LiHe⁴⁺ at a bond length of 1.5, lowest π state: bounding the mean square distance from the axis from both sides by a moment bootstrap

An electron moves around two fixed nuclei on the z axis: A, of charge 3, at z = −0.75, and B, of charge 2, at z = 0.75. Its distances are a from A and b from B. E is the lowest level with angular momentum 1 about the z axis. In atomic units, without the constant Coulomb energy between A and B,
  H = −∇²/2 + V, with V = −3/a − 2/b.
Take it as known from a trial state that E ≤ −2.28495. The trial state's other means are not bounds, however. The task is to bound the mean square distance from the axis in the exact state, without a basis set.

Use the prolate spheroidal coordinates λ = 2(a + b)/3 and μ = 2(a − b)/3, and let p = λ² − μ², so that λ ≥ 1, −1 ≤ μ ≤ 1 and V = 4μ/(3p) − 20λ/(3p). The lowest state is unique and has no nodes beyond those that its symmetry forces, so it is χ times a function of λ and μ, where χ = x + iy. As ∇²χ = 0, ∇²(χf) = χΔf, where Δf = ∇²f + 2∇χ·∇f/χ. Then
  |∇λ|² = 16(λ² − 1)/(9p), |∇μ|² = 16(1 − μ²)/(9p), ∇λ·∇μ = 0, Δλ = 64λ/(9p), Δμ = −64μ/(9p).
The quantity to bound is the mean of O = −9/16 + 9λ²/16 + 9μ²/16 − 9λ²μ²/16. In the trial state, which comes from a large variational calculation, this mean is about 1.72 (computed).

Let ψ be the lowest state, ⟨X⟩ the mean of X with weight |ψ|², and g = ∇ ln(ψ/χ). For any function f, ⟨f(H − E)⟩ = 0, which after integrating by parts reads
  ⟨f|g|²/2 + f(V − E) − Δf/4⟩ = 0.
For any vector field Y, integrating by parts gives
  ⟨Y·g + div Y/2⟩ = 0,
where div includes the weight |χ|², so that div(h∇v) = ∇h·∇v + hΔv. Here Y and ∇f must stay bounded near the charges, have no jumps, and grow at most like a power, so that no boundary term is left. The bootstrap keeps a few of these identities, forgets that they come from a wave function, and allows any probability distribution of the configuration and of g that satisfies them. The bound is the most extreme mean of any allowed distribution. An identity that this distribution already satisfies can't improve it alone. One that it violates may not either, if other distributions tie with it. To prove a bound, add the identities with multipliers, so that f and Y become sums. Completing the square in g gives
  ⟨f(V − E) − Δf/4 + div Y/2 − |Y|²/(2f)⟩ ≤ 0, provided that f ≥ 0.
As f ≥ 0, this stays true with E raised to −2.28495. Call the function in these brackets U. Then if O + U ≥ C everywhere, ⟨O⟩ ≥ C, and if O − U ≤ C everywhere, ⟨O⟩ ≤ C. “Proved” means that this was verified rigorously for all configurations by Bernstein subdivision. Proved bounds are rounded outwards. Limits are for ε → 0⁺, and a vanishing probability can still add to a mean that is large there. The distributions are rounded, so they meet even the kept identities only to within about 3% of their terms.

Each round scans a list of 26 simple identities for single additions, taking each f with its matching Y. It also looks for groups, by adding all the identities up to some degree and, if they gain, dropping the least useful in turn. It sets aside additions that gain too little, are numerically doubtful, or would bring more than 6 new identities or 14 in all. Of the rest it keeps the one with the largest estimate of ln(old gap/new gap)/(n + 1), even if another has a better bound. Here n is the number of identities added, and the gap is to the trial state's mean of O. Any other additions shown are picked afterwards, and only if their bounds are worse and don't nearly tie. The tests on the distributions also come afterwards, and play no part in the choice.

First the lower bound. Start with (1) and (2):
  (1) f = 1: ⟨|g|²⟩/2 + 4⟨μ/p⟩/3 − 20⟨λ/p⟩/3 − E = 0.
  (2) Y = ∇λ: ⟨∇λ·g⟩ + 32⟨λ/p⟩/9 = 0.
These alone give nothing beyond the range of O itself (computed).

Round 1. Some of the candidate identities:
  (3) f = μ: ⟨μ|g|²⟩/2 + 16⟨μ/p⟩/9 − 20⟨λμ/p⟩/3 + 4⟨μ²/p⟩/3 − E⟨μ⟩ = 0.
  (4) Y = μ∇λ: ⟨μ∇λ·g⟩ + 32⟨λμ/p⟩/9 = 0.
  (5) Y = ∇μ: ⟨∇μ·g⟩ − 32⟨μ/p⟩/9 = 0.
  (6) Y = μ∇μ: ⟨μ∇μ·g⟩ + 8⟨1/p⟩/9 − 40⟨μ²/p⟩/9 = 0.
  (7) f = λ: ⟨λ|g|²⟩/2 − 16⟨λ/p⟩/9 − 20⟨λ²/p⟩/3 + 4⟨λμ/p⟩/3 − E⟨λ⟩ = 0.
  (8) f = μ²: ⟨μ²|g|²⟩/2 − 8⟨1/p⟩/9 + 40⟨μ²/p⟩/9 − 20⟨λμ²/p⟩/3 + 4⟨μ³/p⟩/3 − E⟨μ²⟩ = 0.
  (9) Y = μ²∇μ: ⟨μ²∇μ·g⟩ + 16⟨μ/p⟩/9 − 16⟨μ³/p⟩/3 = 0.
  (10) f = λ²: ⟨λ²|g|²⟩/2 + 8⟨1/p⟩/9 − 40⟨λ²/p⟩/9 − 20⟨λ³/p⟩/3 + 4⟨λ²μ/p⟩/3 − E⟨λ²⟩ = 0.
Adding identities to those kept so far would give (computed):
  (3) and (4): no gain (meaning under about 1% of what is left to gain)
  (5), (6), (7), (8), (9) and (10): ⟨O⟩ ≥ 1.17
  (5): no gain
Keep (5), (6), (7), (8), (9) and (10). Leaving one of them out would give, for example (computed):
  (5), (6), (7), (8) and (10) alone: ⟨O⟩ ≥ 1.13
  (5), (6), (7), (8) and (9) alone: ⟨O⟩ ≥ 0.79
With f = 45.68 − 3.98λ + 0.5λ² + 1.7μ² and Y = 59.3∇λ + (18.3 − 20μ − 2μ²)∇μ, ⟨O⟩ ≥ 1.16 is proved.
The allowed distribution with the smallest ⟨O⟩ is about this one (computed), which no wave function has:
  probability 0.712 at λ = 1.94, μ = −0.12 (1.4 from A), with g = −1.49∇λ − 0.519∇μ
  probability 0.15 at λ = 3.6, μ = 1 (on the axis, 2.0 from B), with g = −1.5∇λ + 0.094∇μ
  probability 0.13 at λ = 1.5, μ = −0.37 (0.85 from A), with g = −1.44∇λ − 0.619∇μ
  probability 0.008 at λ = 1.3, μ = 0.95 (0.26 from B), with g = −1.38∇λ + 0.058∇μ
  probability 0.082ε at λ = 1, μ = ε − 1 (at A), with g = −1.35∇λ − 0.827∇μ

Round 2. Some of the candidate identities, tested on this distribution with E = −2.28495:
  (4) as above.
    Here the left side is −0.177 − 0.219 ≈ −0.396.
  (11) Y = λ²∇λ: ⟨λ²∇λ·g⟩ + 16⟨λ³/p⟩/3 − 16⟨λ/p⟩/9 = 0.
    Here the left side is −10.9 + 12.0 − 1.0 ≈ 0.1.
  (3) as above.
    Here the left side is 0.122 − 0.114 + 0.411 + 0.098 + 0.055 ≈ 0.572.
  (12) Y = λ∇λ: ⟨λ∇λ·g⟩ + 40⟨λ²/p⟩/9 − 8⟨1/p⟩/9 = 0.
    Here the left side is −4.45 + 4.77 − 0.28 ≈ 0.04.
  (13) Y = λμ²∇λ: ⟨λμ²∇λ·g⟩ + 40⟨λ²μ²/p⟩/9 − 8⟨μ²/p⟩/9 = 0.
    Here the left side is −1.54 + 1.10 − 0.07 ≈ −0.51.
Adding identities to those kept so far would give (computed):
  (4): ⟨O⟩ ≥ 1.26
  (11): ⟨O⟩ ≥ 1.26
  (3) and (4): ⟨O⟩ ≥ 1.31
  (12): ⟨O⟩ ≥ 1.33
  (13): ⟨O⟩ ≥ 1.50
Keep (13). With f = 14.313 − 1.39λ + 0.07λ² − 0.06μ² and Y = (18.46 − 1.1λμ²)∇λ + (5.5 − 7.7μ − 1.8μ²)∇μ, ⟨O⟩ ≥ 1.48 is proved.
The allowed distribution with the smallest ⟨O⟩ is about this one (computed), which no wave function has:
  probability 0.459 at λ = 2.57, μ = 0.41 (1.6 from B), with g = −1.61∇λ − 0.18∇μ
  probability 0.33 at λ = 1.47, μ = −0.6 (0.65 from A), with g = −1.44∇λ − 0.764∇μ
  probability 0.19 at λ = 1.61, μ = 0.26 (1.0 from B), with g = −1.5∇λ − 0.28∇μ
  probability 0.021 at λ = 4.6, μ = 1 (on the axis, 2.7 from B), with g = −1.43∇λ + 0.43∇μ

Round 3. Some of the candidate identities, tested on this distribution with E = −2.28495:
  (14) Y = λ∇μ: ⟨λ∇μ·g⟩ − 32⟨λμ/p⟩/9 = 0.
    Here the left side is −0.339 + 0.178 ≈ −0.161.
  (4) as above.
    Here the left side is −0.279 − 0.178 ≈ −0.457.
  (15) Y = μ²∇λ: ⟨μ²∇λ·g⟩ + 32⟨λμ²/p⟩/9 = 0.
    Here the left side is −0.463 + 0.500 ≈ 0.037.
  (3) as above.
    Here the left side is 0.208 − 0.107 + 0.335 + 0.112 + 0.138 ≈ 0.686.
Adding identities to those kept so far would give (computed):
  (14): ⟨O⟩ ≥ 1.546
  (4): ⟨O⟩ ≥ 1.538
  (15): ⟨O⟩ ≥ 1.517
  (14) and (15): ⟨O⟩ ≥ 1.577
  (3) and (4): ⟨O⟩ ≥ 1.539
Keep (14) and (15). With f = 21.313 − 2λ + 0.15λ² + 0.87μ² and Y = (27.39 + 1.5μ² − 1.2λμ²)∇λ + (9.19 − 0.5λ − 9.6μ − 1.4μ²)∇μ, ⟨O⟩ ≥ 1.57 is proved.
One more round was tried, but did not end in a better proved bound.

Now the upper bound. Start with (1) and (2).
No bound is found with these alone, so the search first adds (16) and (17):
  (16) f = λ³: ⟨λ³|g|²⟩/2 + 8⟨λ/p⟩/3 − 8⟨λ³/p⟩ − 20⟨λ⁴/p⟩/3 + 4⟨λ³μ/p⟩/3 − E⟨λ³⟩ = 0.
  (17) Y = λ³∇λ: ⟨λ³∇λ·g⟩ + 56⟨λ⁴/p⟩/9 − 8⟨λ²/p⟩/3 = 0.
With f = 0.196λ³ − 0.17 and Y = (0.2 + 0.27λ³)∇λ, ⟨O⟩ ≤ 2.84 is proved.
The allowed distribution with the largest ⟨O⟩ is about this one (computed), which no wave function has:
  probability 0.79 at λ = 2.73, μ = −0.13 (2.0 from A), with g = −1.49∇λ
  probability 0.21 at λ = 1.17, μ = −1 (on the axis, 0.13 from A), with g = −4.39∇λ

Round 1. Some of the candidate identities, tested on this distribution with E = −2.28495:
  (14) as above.
    Here the left side is 0 + 2.50 ≈ 2.50.
  (5) as above.
    Here the left side is 0 + 2.07 ≈ 2.07.
  (13) as above.
    Here the left side is −2.00 + 3.52 − 0.51 ≈ 1.01.
  (7) as above.
    Here the left side is 7.9 − 1.7 − 10.5 − 0.9 + 5.5 ≈ 0.3.
  (12) as above.
    Here the left side is −6.88 + 6.98 − 0.60 ≈ −0.50.
Adding identities to those kept so far would give (computed):
  (14): ⟨O⟩ ≤ 2.74
  (5): ⟨O⟩ ≤ 2.76
  (13): ⟨O⟩ ≤ 2.28
  (7) and (12): ⟨O⟩ ≤ 2.44
  (12): ⟨O⟩ ≤ 2.61
Keep (13). With f = 0.176λ³ − 0.15 and Y = (−0.56 + 0.25λ³ + 0.64λμ²)∇λ, ⟨O⟩ ≤ 2.29 is proved.
The allowed distribution with the largest ⟨O⟩ is about this one (computed), which no wave function has:
  probability 0.618 at λ = 2.77, μ = −0.16 (2.0 from A), with g = −1.34∇λ
  probability 0.33 at λ = 2.2, μ = −1 (on the axis, 0.90 from A), with g = −2.04∇λ
  probability 0.038 at λ = 1.05, μ = 0 (in the midplane), with g = 5.04∇λ
  probability 0.014 at λ = 1.022, μ = −1 (on the axis, 0.017 from A), with g = −9.53∇λ

Round 2. Some of the candidate identities, tested on this distribution with E = −2.28495:
  (5) as above.
    Here the left side is 0 + 1.47 ≈ 1.47.
  (3) as above.
    Here the left side is −2.49 − 0.74 + 3.64 + 0.54 − 1.01 ≈ −0.06.
  (4) as above.
    Here the left side is 1.64 − 1.94 ≈ −0.30.
  (6) as above.
    Here the left side is 0 + 0.46 − 1.79 ≈ −1.33.
  (14) as above.
    Here the left side is 0 + 1.94 ≈ 1.94.
Adding identities to those kept so far would give (computed):
  (4): no gain
  (5): ⟨O⟩ ≤ 2.27
  (3), (5) and (6): ⟨O⟩ ≤ 1.89
  (14): ⟨O⟩ ≤ 2.26
  (6): ⟨O⟩ ≤ 2.19
Keep (3), (5) and (6). Leaving one of them out would give, for example (computed):
  (3) and (5) alone: ⟨O⟩ ≤ 2.24
  (5) and (6) alone: ⟨O⟩ ≤ 1.98
With f = 4.09 − 0.24μ + 0.2046λ³ and Y = (5.6 + 0.328λ³ + 0.76λμ²)∇λ + (1.97 − 1.8μ)∇μ, ⟨O⟩ ≤ 1.904 is proved.
The allowed distribution with the largest ⟨O⟩ is about this one (computed), which no wave function has:
  probability 0.66 at λ = 1.77, μ = −0.25 (1.1 from A), with g = −1.42∇λ − 0.458∇μ
  probability 0.22 at λ = 3.24, μ = −0.1 (2.4 from A), with g = −1.52∇λ − 0.19∇μ
  probability 0.054 at λ = 2.25, μ = 1 (on the axis, 0.94 from B), with g = −1.79∇λ − 0.028∇μ
  probability 0.043 at λ = 2.45, μ = −1 (on the axis, 1.1 from A), with g = −1.67∇λ − 0.514∇μ
  probability 0.023 at λ = 1.06, μ = −0.71 (0.26 from A), with g = −1.42∇λ − 0.721∇μ
  probability 0.22ε³ at λ = 1/ε + 1, μ = 0 (far away, in the midplane), with g = −1.6∇λ
  probability 0.046ε at λ = 1 + ε, μ = 1 (at B), with g = −1.65∇λ − 0.042∇μ

Round 3. Some of the candidate identities, tested on this distribution with E = −2.28495:
  (15) as above.
    Here the left side is −0.383 + 0.420 ≈ 0.037.
  (7) as above.
    Here the left side is 3.47 − 1.00 − 7.18 − 0.13 + 4.87 ≈ 0.03.
  (12) as above.
    Here the left side is −4.50 + 4.79 − 0.28 ≈ 0.01.
  (9) as above.
    Here the left side is −0.0222 − 0.0969 − 0.0588 ≈ −0.1779.
  (10) as above.
    Here the left side is 8.4 + 0.3 − 4.8 − 15.0 − 0.2 + 11.3 ≈ 0.0.
  (11) as above.
    Here the left side is −10.9 + 12.0 − 1.0 ≈ 0.1.
Adding identities to those kept so far would give (computed):
  (15): no gain
  (12): no gain
  (7) and (12): ⟨O⟩ ≤ 1.892
  (7), (9), (10), (11) and (12): ⟨O⟩ ≤ 1.814
Keep (7), (9), (10), (11) and (12). Leaving one of them out would give, for example (computed):
  (7), (9), (10) and (12) alone: ⟨O⟩ ≤ 1.836
  (7), (9), (11) and (12) alone: ⟨O⟩ ≤ 1.835
With f = 12.016 + 4.73λ − 0.27μ − 2.04λ² + 0.4504λ³ and Y = (17.67 + 6.5λ − 3λ² + 0.722λ³ + 0.95λμ²)∇λ + (7.08 − 7μ − μ²)∇μ, ⟨O⟩ ≤ 1.817 is proved.

Round 4. Some of the candidate identities:
  (18) f = λμ²: ⟨λμ²|g|²⟩/2 − 8⟨λ/p⟩/9 + 8⟨λμ²/p⟩/3 − 20⟨λ²μ²/p⟩/3 + 4⟨λμ³/p⟩/3 − E⟨λμ²⟩ = 0.
Adding identities to those kept so far would give (computed):
  (8) and (15): no gain
  (18): ⟨O⟩ ≤ 1.795
  (14): ⟨O⟩ ≤ 1.806
  (4): ⟨O⟩ ≤ 1.811
  (15): no gain
Keep (18). With f = 6.116 + 2.9λ − 0.2μ − 1.38λ² + 0.3734λ³ − 0.5λμ² and Y = (9.09 + 3.7λ − 2λ² + 0.598λ³ + 0.03λμ²)∇λ + (3.77 − 4.1μ − 0.84μ²)∇μ, ⟨O⟩ ≤ 1.799 is proved.

Together, 1.57 ≤ ⟨O⟩ ≤ 1.799.